Moment hierarchy for the spin-1/2 Heisenberg model on a bond-depleted honeycomb lattice, J = (1, 1, 0.4, 0.5)

Spins 1/2 sit on an infinite honeycomb lattice with 1/6 of its bonds removed. Its 2D cell has eight sites (A1 to A4, B1 to B4), and B2(0,1) is B2 shifted by (0,1) cells. Each cell's ten bonds form four symmetry classes:
class 1, J₁ = 1: A1–B4, A2–B1, A3–B2, A4–B3 (making dimers)
class 2, J₂ = 1: B1–B2(0,1), B3–B4(0,−1) (making dimers)
class 3, J₃ = 0.4: A1–A4, A2–A3 (making dimers)
class 4, J₄ = 0.5: A1–A2, A3–A4(1,0) (making dimers)
H = Σ J Sᵢ·Sⱼ counts each bond once, with ħ = 1. Bound the ground-state energy per site, e.

Bounds and proved ranges are rounded outwards (lower ends down, upper ends up). Gaps and percentages come from the printed numbers.

Let c₁, c₂, c₃, c₄ be the means of ⟨S·S⟩ over each class. Then e = 0.5 c₁ + 0.25 c₂ + 0.1 c₃ + 0.125 c₄. Squares give a first bound. Their four-spin terms cancel by S×S = iS, and an unbonded pair is given its extreme S·S.
Let S be A1's spin, and L₁ the spin of B4, L₃ the spin of A4 and L₄ the spin of A2. For U = −1.82 S − 0.5 L₁ − 0.22 L₃ − 0.29 L₄ + iS×(L₁ + 0.44 L₃ + 0.58 L₄) and V = 0.91 + S·(L₁ + 0.44 L₃ + 0.58 L₄),
  0 ≤ U†·U + V² = 3.3124 + 5.28 S·L₁ + 2.816 S·L₃ + 3.5496 S·L₄ + L₁² + 0.88 L₁·L₃ + 1.16 L₁·L₄ + 0.1936 L₃² + 0.5104 L₃·L₄ + 0.3364 L₄².
On average S·L₁ = c₁, S·L₃ = c₃, S·L₄ = c₄, L₁² = 0.75, L₁·L₃ ≤ 0.25, L₁·L₄ ≤ 0.25, L₃² = 0.75, L₃·L₄ ≤ 0.25 and L₄² = 0.75, so 5.28 c₁ + 2.816 c₃ + 3.5496 c₄ ≥ −5.0975.
Let S be B1's spin, and L₁ the spin of A2 and L₂ the spin of B2(0,1). For U = −1.76 S − 0.5 L₁ − 0.36 L₂ + iS×(L₁ + 0.72 L₂) and V = 0.88 + S·(L₁ + 0.72 L₂),
  0 ≤ U†·U + V² = 3.0976 + 5.04 S·L₁ + 4.032 S·L₂ + L₁² + 1.44 L₁·L₂ + 0.5184 L₂².
On average S·L₁ = c₁, S·L₂ = c₂, L₁² = 0.75, L₁·L₂ ≤ 0.25 and L₂² = 0.75, so 5.04 c₁ + 4.032 c₂ ≥ −4.5964.
Multiplying by 0.03551 and 0.062 and adding gives e ≥ −0.46599 + R, with the remainder R = 0.00003 c₁ + 0.00002 c₂ + 0.000004 c₃ − 0.00105 c₄ (rounded away from zero). Since c₁ ≥ −3/4, c₂ ≥ −3/4, c₃ ≥ −3/4 and c₄ ≤ 1/4, R ≥ −0.00031. So e ≥ −0.4663.

Any state bounds e from above. These repeat a unit along the given cell vectors, perhaps with commuting or disjoint gates on top, so that interval arithmetic can evaluate them on the infinite lattice.
optimized unit | repeated by | e ≤
eight unentangled spins | (1,0) (0,1) | −0.2437
eight spins with 10 commuting gates exp(−iθSᶻSᶻ), one a bond, in local axes | (1,0) (0,1) | −0.3854
one 16-site cluster | (1,1) (1,−1) | −0.4105
one 16-site cluster joined by two 4-site gates | (1,1) (1,−1) | −0.4147

The matrix ⟨P†Q⟩ over any list of operators is positive semidefinite in every state. A ground state averaged over symmetries keeps its energy, so entries can be equated under translations and 4 point operations, and many vanish or coincide by spin symmetries and time reversal. Optimizing over the remaining entries, or moments, is a semidefinite program, whose dual certificate is verified in interval arithmetic. Lists are centred on A1 and B1, with 1 included, and reach is the sum of an operator's sites' distances from the centre, in bonds. For example, with A1, B4, A4 as sites 0 to 2, the matrix's real part, summed over components, includes
P \ Q | S₀ | S₁ | S₂ | iS₀×S₁ | iS₀×S₂
S₀ | 3/4 | c₁ | c₃ | −c₁ | −c₃
S₁ | c₁ | 3/4 | ⟨S₁·S₂⟩ | c₁ | 0
S₂ | c₃ | ⟨S₁·S₂⟩ | 3/4 | 0 | c₃
iS₀×S₁ | −c₁ | c₁ | 0 | 3/8 − (1/2)c₁ | (1/2)⟨S₁·S₂⟩
iS₀×S₂ | −c₃ | 0 | c₃ | (1/2)⟨S₁·S₂⟩ | 3/8 − (1/2)c₃

rung | operators added (how many at each centre) | moments | e ≥ | relative gap to −0.4147 | uncertified c₁, c₂, c₃, c₄ | seconds
1 | Sᵢ to reach 1 (4+3) | 8 | −0.7313 | 76% | −0.75, −0.75, −0.75, −0.75 | <0.1
2 | Sᵢ to reach 5 (39+34) | 159 | −0.7313 | 76% | −0.75, −0.75, −0.75, −0.75 | <0.1
3 | Sᵢ·Sⱼ on bonds to reach 7 (25+21) | 277 | −0.5404 | 30% | −0.56, −0.59, −0.50, −0.49 | 0.1
4 | Sᵢ×Sⱼ on bonds to reach 7 (25+21) | 513 | −0.4276 | 3.1% | −0.54, −0.39, −0.27, −0.28 | 0.2
5 | rank-2 SᵢSⱼ on bonds to reach 7 (25+21) | 513 | −0.4276 | 3.1% | −0.54, −0.39, −0.27, −0.28 | 0.3
6 | products of spins two steps apart to reach 2 (24+12) | 885 | −0.4257 | 2.7% | −0.56, −0.36, −0.23, −0.25 | 0.6
7 | three-spin products to reach 3 (32+16) | 1323 | −0.4241 | 2.3% | −0.57, −0.35, −0.21, −0.23 | 1
8 | Sᵢ to reach 7 (74+65); Sᵢ·Sⱼ on bonds to reach 9 (41+35); Sᵢ×Sⱼ on bonds to reach 11 (59+50); rank-2 SᵢSⱼ on bonds to reach 9 (41+35); products of spins two steps apart to reach 4 (51+33); three-spin products to reach 6 (68+44) | 4361 | −0.4218 | 1.7% | −0.58, −0.34, −0.19, −0.22 | 28
Rank 2 is the symmetric traceless part of the tensor product, and pairs two steps apart get all three products. Three-spin products live on connected triples, as Sᵢ(Sⱼ·Sₖ) and Sᵢ·(Sⱼ×Sₖ). The levels of a two-arm star require c₁ + c₄ ≥ −1, but rungs 1, 2 and 3 have −1.50, −1.50 and −1.05. Rung 4 has −0.82.

Starting from rung 7's −0.4241, each group of operators is either dropped or extended by one shell, and the extensions' gains were used to choose rung 8:
operators | e ≥ if dropped | next reach (how many) | moments | e ≥ if extended
Sᵢ | −0.4282 | 6 (55+48) | 1610 | −0.4239
Sᵢ·Sⱼ on bonds | −0.4241 | 9 (41+35) | 1469 | −0.4240
Sᵢ×Sⱼ on bonds | −0.4293 | 9 (41+35) | 1615 | −0.4230
rank-2 SᵢSⱼ on bonds | −0.4241 | 9 (41+35) | 1761 | −0.4241
products of spins two steps apart | −0.4247 | 4 (51+33) | 1716 | −0.4237
three-spin products | −0.4257 | 5 (40+20) | 1507 | −0.4238
Dropping Sᵢ×Sⱼ on bonds costs most, 0.0052 or 55% of that rung's gap. Of the extensions that were run, that of Sᵢ×Sⱼ on bonds gains most, 0.0011 or 12% of that rung's gap. Adding Sᵢ·Sⱼ on bonds gained 0.1909 at first, but none of that is lost by dropping them now.

Rung 8 raises the −0.4663 worked out above to −0.4218, with a separate certificate that isn't printed. So −0.4218 ≤ e ≤ −0.4147, which is 0.1710 to 0.1781 below the unentangled state's −0.2437. Quantum Monte Carlo on 960 sites at temperature 1/40 gives an uncertified −0.4173 ± 0.0001, 63% of the way from the lower bound to the upper. Minimizing and maximizing a mean under rung 7 and e ≤ −0.4147 bounds it too.
symmetry-averaged mean | rung 8, uncertified | best trial state | proved range
c₁ | −0.582 | −0.657 | −0.696 to −0.425
c₂ | −0.339 | −0.255 | −0.510 to −0.171
c₃ | −0.189 | −0.085 | not run
c₄ | −0.217 | −0.111 | −0.413 to −0.041
S·S on A1–A3 (2 steps) | 0.106 | not run | −0.060 to 0.205
S·S on A1–B1 (2 steps) | 0.137 | not run | 0.016 to 0.216
S·S on A1–B2 (3 steps) | −0.087 | not run | −0.232 to 0.081
S·S on A1–A2(−1,0) (3 steps) | −0.102 | not run | not run
S·S on A1–B1(−1,0) (4 steps) | 0.082 | not run | not run

At other values of the spin S, rung 7 and a state with commuting gates, its repeating unit and angles chosen afresh for each row, give these bounds, beside the rung's uncertified means, all divided by S²:
S | e/S² ≥ | e/S² ≤ | relative gap | c₁ | c₂ | c₃ | c₄ | S·S on A1–A3
1 | −1.3218 | −1.2190 | 8.4% | −1.51 | −1.36 | −0.95 | −1.07 | 0.65
3/2 | −1.1963 | −1.1317 | 5.7% | −1.31 | −1.25 | −0.97 | −1.04 | 0.75
2 | −1.1369 | −1.0904 | 4.3% | −1.22 | −1.19 | −0.98 | −1.03 | 0.82
5/2 | −1.1025 | −1.0662 | 3.4% | −1.17 | −1.15 | −0.98 | −1.03 | 0.85
3 | −1.0801 | −1.0504 | 2.8% | −1.14 | −1.13 | −0.99 | −1.02 | 0.88